Rydberg blockade on a 9-site fragment of the face-centred cubic lattice, at detuning Δ = 6

Among 9 atoms, the blockaded pairs are 1–2, 1–3, 1–5, 2–3, 2–5, 2–6, 3–5, 3–6, 4–7, 4–8, 5–7, 5–8, 5–9, 7–8, 7–9, 8–9. No such pair may be doubly excited. In units of half the Rabi frequency, H = −Σ σˣᵢ − Δk on the allowed configurations, where k counts excited atoms and Δ = 6. Bound the lowest energy E₀.

Bounds, including those on Hψ/ψ, ⟨k⟩ and the cliques' levels, are rounded outwards (lower ones down, upper ones up). Widths come from the printed bounds.

Keeping the blockade only inside the cliques {1,2,3,5}, {4,7,8}, {6}, {9} enlarges the space, which can only lower the energy. Each clique is then a superatom whose drive grows as √size, with lowest level −(6 + √(36 + 4×4))/2 > −6.606, −(6 + √(36 + 4×3))/2 > −6.465 and −(6 + √(36 + 4×1))/2 > −6.163, so E₀ ≥ −6.606 − 6.465 − 2×6.163 = −25.397.

Off-diagonal elements are ≤ 0, so E₀ ≥ min Hψ/ψ for any ψ > 0 (Barta). The N(k) configurations with k excitations leave at most F(k) atoms free to be excited. Take ψ = 2.8ᵏ. Then Hψ/ψ (last column) is lowest for an excited set that leaves the most free:
k | N | such a set | its free atoms | F | −k/2.8 − 6k − 2.8F ≥
0 | 1 | {} | {1…9} | 9 | −25.2
1 | 9 | {4} | {1,2,3,5,6,9} | 6 | −23.16
2 | 20 | {1,6} | {4,7,8,9} | 4 | −23.92
3 | 9 | {1,4,6} | {9} | 1 | −21.88
4 | 1 | {1,4,6,9} | {} | 0 | −25.43
So this ψ gives E₀ ≥ −25.43. From above, ψ = 13ᵏ weights the rows by N×169ᵏ, mostly k = 3 (5.05%) and k = 4 (94.88%). The unrounded weights give ⟨k⟩ ≥ 3.948, so E₀ ≤ −(6 + 2/13)⟨k⟩ ≤ −24.29.

Now let ψ be any function of k. Barta gives E₀ ≥ −24.71 if every ratio r(k) = ψ(k+1)/ψ(k) has F(k)r(k) ≤ 24.71 − 6k − k/r(k−1). Rounding each down:
  r(0) = 24.71/9 → 2.745
  r(1) = (24.71 − 6 − 1/2.745)/6 → 3.057
  r(2) = (24.71 − 12 − 2/3.057)/4 → 3.013
  r(3) = (24.71 − 18 − 3/3.013)/1 → 5.714
and finally 24.71 − 24 − 4/5.714 ≈ 0.010 ≥ 0. This is a tridiagonal eigenproblem with squared off-diagonals (k+1)F(k) = 9, 12, 12, 4. Rayleigh's upper bound replaces F(k) by its mean (k+1)N(k+1)/N(k), giving 9, 2²×20/9 ≈ 8.89, 3²×9/20 ≈ 4.05, 4²×1/9 ≈ 1.78.

Or each excited atom brings its own factor:
atoms | neighbours | factor | true occupation ≈
4, 6 | 4: {7,8} | 5.97 | 0.97
1, 9 | 1: {2,3,5} | 5.97 | 0.97
2, 3, 7, 8 | 2: {1,3,5,6} | 0.16 | <0.0001
5 | 5: {1,2,3,7,8,9} | 0.16 | <0.0001
Of the 40 configurations, none is worse than the first of these three:
  none excited, all free: −4×5.97 − 5×0.16 ≥ −24.680
  {1,4,6,9} excited, none free: −24 − 4/5.97 ≥ −24.671
  {1,6} excited, {4,7,8,9} free: −12 − 2/5.97 − 2×5.97 − 2×0.16 ≥ −24.596
So E₀ ≥ −24.680, against −25.43 with one factor.

Barta's and Rayleigh's bounds, each optimized separately, with parameters counted after symmetry and widths relative to the 0.649644 that driving provably gains below −24:
  ψ(k), from the two tridiagonal eigenvalues (4 parameters): [−24.7012, −24.2985], 62%
  a factor per excited atom (4 parameters): [−24.6700, −24.6496], 3.1%
  × a function of k (7 parameters): [−24.65037, −24.64963], 0.11%
  × a factor per free atom (9 parameters): [−24.649657, −24.649644], 0.0020%
  × second-neighbour pair factors (12 parameters): [−24.649646, −24.649644], <0.001%
  eigenvector (all 40 configurations): [−24.649645, −24.649644]

Eigenvectors also give E₀ ≥ −23.6765 at Δ = 5.75 and −25.6249 at 6.25. By concavity in Δ, the ground state's ⟨k⟩ lies between 4(24.649644 − 23.6765) = 3.892576 and 4(25.6249 − 24.649644) = 3.901024. So a measurement finds the one maximum independent set with probability ≥ ⟨k⟩ − 3 ≥ 0.892576 (numerically 0.90).